Four electrons in a box with a barrier, in one dimension

Four electrons (ħ = m = 1) move in the continuum between hard walls at x = ±5, in the potential v(x) = 4χ[−0.25, 0.25], where χ is 1 on its interval and 0 elsewhere. They have the softened Coulomb repulsion w(r) = 1/√(r² + 0.25). E is the lowest singlet, and E′ the lowest triplet.

Bounds, including those on w, one-electron levels and Onsager's cost, are rounded outwards (lower ones down, upper ones up). Gaps and the percentage recovered come from the printed numbers.

The lowest one-electron levels are:
orbital | free wavenumber | energy to first order in v | certified at least
1 | (1/10)π | 0.049 + 0.399 | 0.173
2 | (1/5)π | 0.197 + 0.003 | 0.200
3 | (3/10)π | 0.444 + 0.393 | 0.695
4 | (2/5)π | 0.790 + 0.013 | 0.800
5 | (1/2)π | 1.234 + 0.380 | 1.568
6 | (3/5)π | 1.777 + 0.028 | 1.800
Dropping w gives E ≥ 2 × 0.173 + 2 × 0.200 = 0.746, and w ≥ w(10) ≥ 0.099 for each of six pairs raises that to 1.340.

Onsager: w is positive definite, so the four electrons with countercharges 0.8, 0.9, 0.9 and 0.8 at −3.5, −1.75, 1.75 and 3.5 have energy ≥ 0, self-terms included. In place of their repulsion, v gains 0.8w(|x + 3.5|) + 0.9w(|x + 1.75|) + 0.9w(|x − 1.75|) + 0.8w(|x − 3.5|), at a cost of ½(4 + 0.8² + 0.9² + 0.9² + 0.8²)w(0) + 1.44w(1.75) + 0.81w(3.5) + 1.44w(5.25) + 0.64w(7) ≤ 8.285. The new levels give E ≥ 2 × 2.282 + 2 × 2.340 − 8.285 = 0.959, recovering 8% of w's effect (about 2.69).

A preliminary trial state gives E ≤ 3.45. Bazley's inequality w ≥ P[P(w + c)⁻¹P]⁻¹P − c holds for any projection P and shift c > 0. If P keeps the orbital products with energy under the cutoff 3.45 + 6c, all others stay at or above 3.45, and a finite matrix gives the bound. Projected singly, the pairs in the orbitals (1,1,2,2), even or odd under exchange, would trade means for harmonic means:
pair | number | ⟨w⟩ | 1/⟨1/(w + 0.02)⟩ − 0.02
(1,1) even | 1 | 0.642 | 0.344
(1,2) odd | 3 | 0.642 − 0.417 ≈ 0.225 | 0.207
(1,2) even | 1 | 0.642 + 0.417 ≈ 1.059 | 0.806
(2,2) even | 1 | 0.649 | 0.329
First order is about 0.746 + 0.642 + 3 × 0.225 + 1.059 + 0.649 ≈ 3.771. The cutoff 3.57 keeps 59 singlets and gives 3.385. The best trial state's main configurations in the first eight orbitals have these uncertified weights.
orbitals | energy | in that matrix's lowest state | in the best trial state
(1,1,2,2) | 2 × 0.173 + 2 × 0.200 = 0.746 | 0.8099 | 0.7633
(1,2,3,4) | 0.173 + 0.200 + 0.695 + 0.800 = 1.868 | 0.0471 | 0.0626
(1,2,2,5) | 0.173 + 2 × 0.200 + 1.568 = 2.141 | 0.0207 | 0.0255
(1,1,2,6) | 2 × 0.173 + 0.200 + 1.800 = 2.346 | 0.0182 | 0.0228
(1,1,3,3) | 2 × 0.173 + 2 × 0.695 = 1.736 | 0.0143 | 0.0187
(1,1,2,4) | 2 × 0.173 + 0.200 + 0.800 = 1.346 | 0.0206 | 0.0183
(2,2,3,3) | 2 × 0.200 + 2 × 0.695 = 1.790 | 0.0148 | 0.0181
all others | – | 0.0544 | 0.0707

Rayleigh–Ritz gives upper bounds, and gaps are relative to w's effect, 2.69.
c | cutoff | states | lower | upper | gap | time
0.02 | 3.57 | 59 | 3.385 | 3.460 | 2.8% | 50 ms
0.3 | 5.25 | 152 | 3.420 | 3.441 | 0.78% | 80 ms
0.7 | 7.65 | 377 | 3.4304 | 3.4372 | 0.25% | 0.16 s
1.5 | 12.45 | 1139 | 3.4344 | 3.4363 | 0.071% | 0.91 s
So 3.4344 ≤ E ≤ 3.4363. The trial state has ⟨Σw⟩ ≈ 2.39 and largest natural occupations 1.831, 1.829, 0.174, 0.153.

The same method encloses the other states.
state | bound without w | main orbitals and weight | lower | upper | minus E
lowest triplet | 1.241 | (1,1,2,3), 52% | 3.6569 | 3.6584 | [0.2206, 0.2240]
lowest quintet | 1.868 | (1,2,3,4), 95% | 3.89702 | 3.89728 | [0.46072, 0.46288]
The ratio of the quintet's excitation energy to the triplet's lies in [2.056, 2.099].

Other repulsions give:
w | E | E′ − E
0.1/√(r² + 0.25) | [1.04633, 1.04678] | [0.47360, 0.47452]
0.25/√(r² + 0.25) | [1.4803, 1.4820] | [0.4272, 0.4303]
0.5/√(r² + 0.25) | [2.1693, 2.1729] | [0.3459, 0.3522]
1.5/√(r² + 0.25) | [4.5709, 4.5752] | [0.1375, 0.1459]